Temple and Lehmann bounds for a power plus a logarithm in the p wave

In the continuum in three dimensions, H = −∇² + V(r) (ħ = 1, mass ½), with V(r) = r² − 0.2 ln r. Bound the lowest level E with ℓ = 1, using N-term polynomials in r times r² e^(−1.75r) or in r² times r² e^(−0.5r²) as reduced radial functions. Errors are relative to the kinetic energy.

Bounds are rounded outwards (lower ones down, upper ones up). Errors and the gap come from the printed numbers.

Temple's bound, E ≥ ⟨H⟩ − σ²/(ρ − ⟨H⟩) with σ² = ⟨H²⟩ − ⟨H⟩², follows from (H − E)(H − ρ) ≥ 0. It needs a ρ above ⟨H⟩ and no higher than the rest of this sector's spectrum. Interval arithmetic shows V ≥ −0.052 + 0.978121r². That harmonic potential, a constant plus b²r² with b = 0.989, adds b(4n + 5) to that constant for n nodes. It therefore has its second level at −0.052 + 0.989·9 ≈ 8.849, so take ρ = 8.849. For reference, node counting gives 4.92858977 < E < 4.92858978, with a kinetic energy near 2.45. The tables give the N-term Ritz upper bound, that state's variance and Temple bound, and Lehmann's lower bound. Brackets give errors from the middle of the node count's interval.

For u = r² e^(−1.75r), Hu/u = 7/r − 3.0625 + r² − 0.2 ln r. ⟨1/r⟩ = 7/8 = 0.875, ⟨r²⟩ = 120/49 ≈ 2.44898 and ⟨ln r⟩ ≈ 0.253355, so ⟨H⟩ ≈ 5.46081. The square is 49/r² − 42.875/r + 9.37890625 + 14r − 6.125r² + r⁴ + 0.04 ln²(r) − 2.8 ln(r)/r + 1.225 ln r − 0.4r² ln r, so ⟨H²⟩ ≈ 50.0208 − 37.5156 + 9.3789 + 20.0000 − 15.0000 + 11.1953 + 0.0114 − 0.0082 + 0.3104 − 0.6074 ≈ 37.7856 and σ² ≈ 7.965. Temple subtracts 7.965/3.388 ≈ 2.351.
With u normalized and ru added, the matrices of 1, H and H² are S ≈ [[1, 1.42857], [1.42857, 2.44898]], H ≈ [[5.46081, 7.39343], [7.39343, 14.3917]] and G ≈ [[37.7856, 40.6199], [40.6199, 101.244]]. From the unrounded entries, Ritz's equation is λ² − 16.2704λ + 58.6218 ≈ 0. Lehmann's bound, the best Temple bound in the span, is the root below ρ of det(G − ρH − λ(H − ρS)), here λ² − 33.0791λ + 118.213 ≈ 0.
N | Ritz | its σ² | its Temple bound | Lehmann
1 | 5.461 (22%) | 7.97 | 3.10 (75%) | 3.10 (75%)
2 | 5.386 (19%) | 5.494 | 3.79 (46%) | 4.07 (35%)
3 | 4.998 (2.8%) | 1.25 | 4.67 (11%) | 4.79 (5.7%)
4 | 4.973 (1.8%) | 1.42 | 4.60 (13%) | 4.80 (5.2%)
6 | 4.93292 (0.18%) | 0.1603 | 4.891 (1.5%) | 4.912 (0.68%)
8 | 4.9305 (0.078%) | 0.100 | 4.904 (1.0%) | 4.9203 (0.34%)
At N = 8 (0.2 s), the Ritz state's innermost 1% of probability carries 45% of σ², and its outermost 1% carries 41%.

For u = r² e^(−0.5r²), Hu/u = 5 − 0.2 ln r. ⟨ln r⟩ ≈ 0.3515783, so ⟨H⟩ ≈ 4.9296843. The square is 25 + 0.04 ln²(r) − 2 ln r, so ⟨H²⟩ ≈ 25.00000000 + 0.00984787 − 0.70315664 ≈ 24.3066912 and σ² ≈ 0.004904. Temple subtracts 0.004904/3.919 ≈ 0.001251.
Adding r²u gives S ≈ [[1, 2.5], [2.5, 8.75]], H ≈ [[4.92968, 12.2242], [12.2242, 52.5347]] and G ≈ [[24.3067, 59.3808], [59.3808, 342.582]]. From the unrounded entries, Ritz's equation is λ² − 13.8193687λ + 43.8193376 ≈ 0. Lehmann's is λ² − 13.9962266λ + 44.6901782 ≈ 0.
N | Ritz | its σ² | its Temple bound | Lehmann
1 | 4.92969 (0.045%) | 0.00490 | 4.92843 (0.0065%) | 4.92843 (0.0065%)
2 | 4.928675 (0.0035%) | 0.000824 | 4.92846 (0.0053%) | 4.92847 (0.0049%)
3 | 4.9286096 (0.00081%) | 0.0003005 | 4.928532 (0.0024%) | 4.928533 (0.0023%)
4 | 4.9285969 (0.00029%) | 0.000147 | 4.928559 (0.0013%) | 4.928559 (0.0013%)
6 | 4.9285915 (0.000070%) | 0.0000539 | 4.928577 (0.00052%) | 4.928577 (0.00052%)
8 | 4.92859039 (0.000025%) | 0.0000264 | 4.9285836 (0.00025%) | 4.9285836 (0.00025%)
At N = 8 (1.1 s), the Ritz state's innermost 1% of probability carries 61% of σ², and its outermost 1% carries 9%.

With ρ = 8.849, the tables give at best 4.9285836 ≤ E ≤ 4.92859039, a gap of 0.00028%.